The Hartree–Fock weight in trans-HCSH, from energy moments

HCSH is a chain H–C–S–H′ with dihedral angle τ (0° is cis), with z pointing from C to S and H in the yz plane on the +y side. It has C–H = 1.12 Å, C–S = 1.67 Å, S–H′ = 1.37 Å, ∠HCS = 102°, ∠H′SC = 101° and τ = 180°. Ĥ is the Coulomb Hamiltonian of 8 electrons (16 more are frozen) in 8 orbitals: 8a′² 9a′² 2a″² 10a′² of Hartree–Fock (RHF) in cc-pVDZ, and the 4 virtual combinations closest to the STO-3G space. Its rounded integrals define a finite-basis problem, not the continuum one. Energies are in mEh, with totals counted from E(RHF) = −436.460 Eh. The Fock levels are 8a′ −556 (61% on S), 9a′ −549 (42% on C), 2a″ −435 (84% on S), 10a′ −366 (73% on C), 3a″ 182 (84% on C), 11a′ 373 (49% on S), 12a′ 496 (51% on C) and 13a′ 598 (50% on H). Percentages are uncertified weights of orbitals on atoms and, below, of vectors in excitations i → a of the RHF determinant (only the largest are listed).

ψ is the lowest of 924 ¹A′ states (in Cs), with energy E₀. Bound w = |⟨Φ|ψ⟩|², for the RHF determinant Φ, from its Lanczos coefficients a_k (diagonal) and b_k, which encode its energy moments, and a sharp floor under the second level. Bounds are rounded outwards. Widths are taken from the printed bounds; other table entries, intermediate steps and diagnostics use unrounded values.

As exceptions, (V/D)², the share of the variance and the share of the slack come from the printed numbers.

The second ¹A′ level (69% 2a″ → 3a″), rounded down, is β = 250. A verified Cholesky factorization of Ĥ − β plus a rank-one term proves that only ψ lies below it (this step needs the whole matrix, and is not timed below). So w is Φ's whole weight below 250. These are the heaviest excitations in ψ, each with the norm V and mean energy D of its part of ĤΦ, and the first-order weight (V/D)² (all uncertified):
excitation | coupling V | energy D | (V/D)² | weight in ψ
10a′² → 3a″² | 35 | 387 | 0.0082 | 0.0070
9a′ 2a″ → 3a″ 12a′ | 101 | 1145 | 0.0078 | 0.0063
2a″ → 3a″ | 0 | – | 0 | 0.0061
2a″² → 3a″² | 71 | 975 | 0.0053 | 0.0059
8a′² → 11a′² | 85 | 1303 | 0.0043 | 0.0042

Their V² make up 39% of the variance, b₁² = 247.59². With a₁ = 0, Cantelli's inequality gives w ≥ 250²/(250² + 247.59²) ≈ 0.504. Next, a₂ = 1391.25, so the Ritz values are 695.625 ∓ √(695.625² + 247.59²) = −42.75 and 1434.00. As E₀ is below the first, averaging (Ĥ − 1434.00)² in Φ gives w ≤ (247.59² + 1434.00²)/1476.75² ≈ 0.972 (Gauss). For the other side, the pivots of the Lanczos matrix minus β start from d₁ = −250, with d₂ = 1391.25 − 250 + 247.59²/250 = 1386.5. Closing the chain with a* = β + b₂²/d₂ = 250 + 544.25²/1386.5 = 463.6 makes β an eigenvalue, with the levels −68, 250 and 1672.8 (Gauss–Radau) and the lowest eigenvector (1, −0.2745, 0.2810). No spectrum with these moments has less weight below β (Chebyshev–Markov–Stieltjes), so w ≥ 1/(1 + 0.2745² + 0.2810²) ≈ 0.866.

Repeating this for 10 steps (8 ms to find a_k and b_k), the lowest levels also enclose E₀ (Lehmann, Ritz). The last column uses the uncertified w = 0.94386:
k | a_k | b_k | d_k | a* | E₀ ≥ | E₀ ≤ | w ≥ | w ≤ | width/(1 − w)
1 | 0 | 248 | −250 | 5 | −245.2 | 0 | 0.504 | 1 | 8.8
2 | 1391 | 544 | 1386 | 464 | −68.0 | −42.7 | 0.866 | 0.972 | 1.9
3 | 2001 | 1134 | 1538 | 1087 | −54.5 | −47.3 | 0.924 | 0.963 | 0.69
4 | 2193 | 1259 | 1107 | 1683 | −52.4 | −49.4 | 0.936 | 0.956 | 0.36
5 | 2953 | 1473 | 1269 | 1960 | −51.8 | −50.4 | 0.939 | 0.951 | 0.21
6 | 3576 | 1848 | 1617 | 2363 | −51.51 | −50.93 | 0.9416 | 0.9470 | 0.096
7 | 4200 | 1789 | 1838 | 1992 | −51.40 | −51.14 | 0.9426 | 0.9453 | 0.048
8 | 3931 | 1596 | 1940 | 1563 | −51.325 | −51.227 | 0.9433 | 0.9446 | 0.023
9 | 3031 | 1462 | 1468 | 1706 | −51.301 | −51.260 | 0.94363 | 0.94418 | 0.0098
10 | 3121 | 1400 | 1415 | 1635 | −51.291 | −51.274 | 0.94376 | 0.94400 | 0.0043

At k = 3, 51% of the slack is in the lower bound, whose spectrum puts 0.048 at 250. The true second level has 0.0095, and the heaviest excited levels have 0.0095 at 250 (69% 2a″ → 3a″), 0.013 at 327 (86% 10a′² → 3a″²) and 0.0020 at 1003 (23% 9a′ 2a″ → 3a″ 12a′), uncertified. Lowering β to 99 or 9 would leave w ≥ 0.843 or 0.513. Knowing E₀ = −51.28 would give Eckart's w ≥ 250/301.28 ≈ 0.829, and Gordon's w ≤ 1/(1 + (51.28/247.59)²) ≈ 0.959, and then [0.932, 0.951] at k = 2, [0.9408, 0.9463] at k = 3 and [0.9426, 0.9448] at k = 4.

Varying C–S, with new orbitals each time:
C–S | b₁ | a₂ | b₂ | β | w ≥ (Cantelli) | w at k = 2 | w later | heaviest excitation
1.50 Å | 252 | 1488 | 562 | 301 | 0.587 | [0.894, 0.974] | [0.9515, 0.9547] at k = 6 | 0.78% 2a″² → 3a″²
1.67 Å | 248 | 1391 | 544 | 250 | 0.504 | [0.866, 0.972] | [0.9426, 0.9453] at k = 7 | 0.70% 10a′² → 3a″²
2.00 Å | 240 | 1206 | 534 | 145 | 0.267 | [0.734, 0.965] | [0.9186, 0.9221] at k = 9 | 1.4% 2a″ → 3a″
2.30 Å | 234 | 1072 | 536 | 72 | 0.086 | [0.504, 0.959] | [0.8912, 0.8954] at k = 11 | 2.4% 10a′² → 11a′²
2.70 Å | 231 | 958 | 554 | 5 | 0.0004 | [0.143, 0.951] | [0.8473, 0.8512] at k = 14 | 7.3% 10a′² → 11a′²

So w falls at each step from 1.50 Å to 2.70 Å.